Ground-state bootstrap of an anharmonic well in a magnetic field

A spinless particle of unit mass and charge moves in ℝ², with ħ = 1, in a uniform field B = 4 across the plane. H = ½(p − A)² + V, with A = ½B(−y, x) and
  V = −2(x² + y²) + (x² + y²)² + x²y² + x + 0.5x².
Bound the ground energy E₀ on both sides.

Bounds, including those on V and trial energies, are rounded outwards (lower ones down, upper ones up). Widths, growth factors and percentages come from the printed numbers, and keep two significant digits.

Expanded,
  H = 0.5p_x² + 0.5p_y² − 2xp_y + 2yp_x + x⁴ + 3x²y² + y⁴ + 0.5x² + x.
Means are averaged over the symmetry y → −y with complex conjugation. The equations of motion are
  i[H, x] = p_x + 2y
  i[H, y] = p_y − 2x
  i[H, p_x] = 2p_y − 4x³ − 6xy² − x − 1
  i[H, p_y] = −2p_x − 6x²y − 4y³
and stationarity gives
  O = y: ⟨p_y⟩ − 2⟨x⟩ = 0
  O = p_x: 2⟨p_y⟩ − 4⟨x³⟩ − 6⟨xy²⟩ − ⟨x⟩ − 1 = 0
  O = xy: ⟨xp_y⟩ + ⟨yp_x⟩ − 2⟨x²⟩ + 2⟨y²⟩ = 0
  O = xp_x: ⟨p_x²⟩ + 2⟨xp_y⟩ + 2⟨yp_x⟩ − 4⟨x⁴⟩ − 6⟨x²y²⟩ − ⟨x²⟩ − ⟨x⟩ = 0
  O = yp_y: ⟨p_y²⟩ − 2⟨xp_y⟩ − 2⟨yp_x⟩ − 6⟨x²y²⟩ − 4⟨y⁴⟩ = 0
No operator lowers the ground energy, so ⟨O†[H, O]⟩ ≥ 0:
  O = x − iy: −⟨xp_y⟩ + ⟨yp_x⟩ + 2⟨x²⟩ + 2⟨y²⟩ + 1 ≥ 0
  O = p_x + ip_y: −2⟨p_x²⟩ − 2⟨p_y²⟩ + 4⟨x³p_y⟩ − 6⟨x²yp_x⟩ + 6⟨xy²p_y⟩ − 4⟨y³p_x⟩ + ⟨xp_y⟩ + ⟨p_y⟩ + 9⟨x²⟩ + 9⟨y²⟩ + 0.5 ≥ 0
  O = p_x − ip_y: 2⟨p_x²⟩ + 2⟨p_y²⟩ − 4⟨x³p_y⟩ + 6⟨x²yp_x⟩ − 6⟨xy²p_y⟩ + 4⟨y³p_x⟩ − ⟨xp_y⟩ − ⟨p_y⟩ + 9⟨x²⟩ + 9⟨y²⟩ + 0.5 ≥ 0
  O = p_x − ix: −⟨p_x²⟩ + 2⟨xp_y⟩ − 2⟨yp_x⟩ − 4⟨x⁴⟩ − 6⟨x²y²⟩ + 5⟨x²⟩ + 3⟨y²⟩ − ⟨x⟩ + 1 ≥ 0
  O = p_y − iy: −⟨p_y²⟩ + 2⟨xp_y⟩ − 2⟨yp_x⟩ − 6⟨x²y²⟩ − 4⟨y⁴⟩ + 3⟨x²⟩ + 6⟨y²⟩ + 0.5 ≥ 0
Products of x and p are Weyl-ordered.

The lowest Landau level and V ≥ −1.501, which a sum of squares proves, give E₀ ≥ 0.499. With mixed moments, H equals 0.9 + v†Gv, where the positive pivots of G's Gaussian elimination show that it is a sum of squares:
  v = (p_y, ip_x, y², ixy, x², iy, x, 1), G = [0.5, −0.4648, 0, 0.2245, 0, −0.9188, −1, 0; −0.4648, 0.5, −0.2022, 0, −0.1738, 1, 1.055, 0.2297; 0, −0.2022, 1, −0.622, 0.9758, −0.4346, −0.1133, −1.013; 0.2245, 0, −0.622, 1.0484, −0.5328, 0.1133, −0.06, 0.707; 0, −0.1738, 0.9758, −0.5328, 1, −0.373, 0, −0.967; −0.9188, 1, −0.4346, 0.1133, −0.373, 2.026, 2.108, 0.4939; −1, 1.055, −0.1133, −0.06, 0, 2.108, 2.434, 0.21395; 0, 0.2297, −1.013, 0.707, −0.967, 0.4939, 0.21395, 1.0738], pivots ≈ 0.50, 0.068, 0.40, 0.31, 0.027, 0.0046, 0.016, 0.023
So E₀ ≥ 0.9.

By themselves, squares O†O with O above weight 2 add nothing, since their leading terms can't cancel. They count in the rows that impose both ⟨O†O⟩ ≥ 0 and ⟨O†[H, O]⟩ ≥ 0. The weights are 1 for x and y and 2 for each momentum. The table has the least and greatest ⟨H⟩ that the constraints allow, for all O up to a weight, from exactly checked semidefinite duals. The width between them is relative to E₀ − min V ≈ 2.75.

constraints | free moments | lower | upper | width | seconds
squares only | 16 | 0.93 | none | — | 0.01
both, weight 2 | 13 | 0.93 | 1.89 | 0.35 | 0.03
both, weight 3 | 27 | 1.233 | 1.39 | 0.057 | 0.09
both, weight 4 | 43 | 1.246019 | 1.2476 | 5.7×10⁻⁴ | 0.3
both, weight 5 | 70 | 1.24606691 | 1.2460706 | 1.3×10⁻⁶ | 2
both, weight 6 | 99 | 1.24606701 | 1.24606703 | 7.3×10⁻⁹ | 8

A trial state with 46 oscillator states a mode gives E₀ ≤ 1.24606702. With constraints left out at weight 4, each bound's distance from the opposite end of the best interval, [1.24606701, 1.24606702], grows by the factor in brackets:

restriction | lower | upper
momenta appear in no product | 1.151 (×2000) | 1.86 (×400)
no product of two momenta | 1.2450 (×22) | 1.261 (×9.7)
no O above weight 2 mixes variables | 1.234 (×250) | 1.327 (×53)
⟨O†[H, O]⟩ ≥ 0 only to weight 3, stationarity kept | 1.2394 (×140) | 1.38 (×87)
⟨O†O⟩ only to weight 3 | 1.2443 (×37) | 1.283 (×24)

With ⟨H⟩ at most the trial state's energy, the constraints bound other means, beside uncertified values.

mean of | certified at weight 4 | an optimum with squares only
L = xp_y − yp_x | [0.8241, 0.8256] | 1.03
x² + y² | [0.79949, 0.80005] | 0.98
x | [−0.59516, −0.59473] | −0.30
x² − y² | [0.2303, 0.2314] | −0.51
(x² + y²)² | [0.97695, 0.97781] | 1.01

The trial states (x + iy)ᵐ exp(−(x² + y²)/4v) have energies
  m = 0: 0.25/v + 0.5v + 9v² ≤ 1.679 at v = 0.23
  m = 1: 0.5/v − 2 + v + 27v² ≤ 1.780 at v = 0.2
At B = 0, weight 4 and a trial state put the ground energy in [0.26650, 0.26674], so the diamagnetic shift is in [0.979327, 0.979568]. Keeping the zero-field state adds B²⟨x² + y²⟩/8 ≈ 1.652, which is 69% above the shift's upper bound. In other fields, at weight 4:

B | E₀ | ⟨xp_y − yp_x⟩
2 | [0.5632, 0.5663] | [0.2461, 0.2517]
6 | [2.0715, 2.0739] | [1.6156, 1.6203]
8 | [2.9631, 2.9663] | [2.4829, 2.4901]